Weighted Anderson clusters for a spin-(3/2, ½, ½, 3/2, ½) Heisenberg strip with five sites, one triangle and two pendant spins per cell

Each cell n ∈ ℤ has spins aₙ, bₙ, cₙ, dₙ and fₙ of lengths 3/2, ½, ½, 3/2 and ½ (ħ = 1), and

H = Σₙ [aₙ·cₙ + cₙ·dₙ + aₙ·dₙ + bₙ·cₙ + cₙ·fₙ + dₙ·aₙ₊₁].

Bound the ground-state energy per cell, e, by sharing each coupling among its copies in a finite cluster, equally and then optimally.

Gaps come from the printed, rounded bounds.

If the translates of K add up to H, then e is at least K's lowest level. All bounds are verified and rounded outwards. On the consecutive sites c₁, d₁, f₁, a₂, b₂, c₂, d₂ (written c₁…d₂), equal shares give

K = a₂·c₂ + (1/2) (c₁·d₁ + c₂·d₂) + a₂·d₂ + b₂·c₂ + c₁·f₁ + d₁·a₂.

The lowest sectors of K begin at −7.253 for total spin ½ (29 multiplets), −7.865 for 3/2 (46), −7.127 for 5/2 (45) and −5.638 for 7/2 (32). So e ≥ −7.865.

The lowest multiplet has ⟨c₁·d₁⟩ = −0.71 and ⟨c₂·d₂⟩ = 0.39. To first order, moving part of a positive coupling to a copy with a higher mean raises the level. Optimizing and rounding gives

K = a₂·c₂ + 0.25 c₁·d₁ + 0.75 c₂·d₂ + a₂·d₂ + b₂·c₂ + c₁·f₁ + d₁·a₂.

The lowest sectors of K begin at −6.955 for total spin ½, −7.6693 for 3/2, −6.797 for 5/2 and −5.589 for 7/2. So e ≥ −7.670.

Matrix-product states of bond dimension χ give e ≤ −6.097 (χ = 2), −6.567 (χ = 4), −6.732 (χ = 8), −6.780 (χ = 16), −6.792 (χ = 32) and −6.795 (χ = 48). For 9 of the 14 clusters tried, picked by their results, the table has the lower bound with equal shares, that level's total spin, and the bound with optimized shares. A gap is the distance to −6.795 as a fraction of |e| ≈ 6.795.

cluster | spins | states | equal shares | total spin | gap | optimized | gap | time
a₁…a₂ | 6 | 512 | −7.208 | 2 | 6.1% | −7.208 | 6.1% | 0.02 s
a₁…b₂ | 7 | 1024 | −7.208 | degenerate | 6.1% | −7.208 | 6.1% | 0.02 s
a₁…c₂ | 8 | 2048 | −7.708 | 1 | 13% | −7.208 | 6.1% | 0.1 s
b₁…d₂ | 8 | 2048 | −7.653 | 2 | 13% | −7.269 | 7.0% | 0.1 s
c₁…f₂ | 8 | 2048 | −7.708 | 1 | 13% | −7.208 | 6.1% | 0.1 s
f₁…b₃ | 8 | 2048 | −7.208 | degenerate | 6.1% | −7.208 | 6.1% | 0.03 s
d₁…a₃ | 8 | 4096 | −7.139 | degenerate | 5.1% | −7.139 | 5.1% | 0.05 s
b₁…f₂ | 9 | 4096 | −7.576 | 3/2 | 11% | −7.207 | 6.1% | 0.2 s
a₁…f₂ | 10 | 16384 | −7.146 | 0 | 5.2% | −7.103 | 4.5% | 1 s

So −7.103 ≤ e ≤ −6.795. The lower bound comes from the row a₁…f₂, whose shares are listed below. The cluster b₁…d₂, which cuts a₁·c₁, a₁·d₁ on the left and c₂·f₂, d₂·a₃ on the right, leaves an optimized gap of 0.474, which is 1.4 times the 0.344 of d₁…a₃, which cuts c₁·d₁, a₁·d₁, c₁·f₁ on the left and a₃·c₃, a₃·d₃ on the right. On a₁…c₂ optimizing gains 0.500. With the rest kept equal, reweighting aₙ·cₙ alone recovers 70% of the unrounded gain; bₙ·cₙ alone, 2% (separate gains need not add up).

On a₁…f₂, the rounded shares below, listed from left to right, prove e ≥ −7.103. At the optimum, some state of the lowest level gives all copies of a term one mean. The means are uncertified.

term | copies' means at equal shares | new shares | common mean at the optimum | trial state
aₙ·cₙ | −0.51, 0.19 | 0.44, 0.56 | −0.116 | −0.153
cₙ·dₙ | 0.19, −0.51 | 0.55, 0.45 | −0.117 | −0.153
aₙ·dₙ | −2.81, −2.81 | 0.5, 0.5 | −2.873 | −2.648
bₙ·cₙ | −0.46, −0.46 | 0.49, 0.51 | −0.485 | −0.475
cₙ·fₙ | −0.46, −0.46 | 0.49, 0.51 | −0.485 | −0.475
dₙ·aₙ₊₁ | −3.08 | 1 | −3.027 | −2.891

With coupling J on dₙ·aₙ₊₁, the cluster c₁…d₂ has these rounded best shares. The upper bounds use χ ≤ 16.

J | equal-share bound | shares of cₙ·dₙ | e ≥ | e ≤
0.25 | −5.934 | 0, 1 | −5.596 | −4.940
0.5 | −6.495 | 0, 1 | −6.222 | −5.457
1.5 | −9.383 | 0.25, 0.75 | −9.226 | −8.279
2 | −10.981 | 0.25, 0.75 | −10.859 | −9.867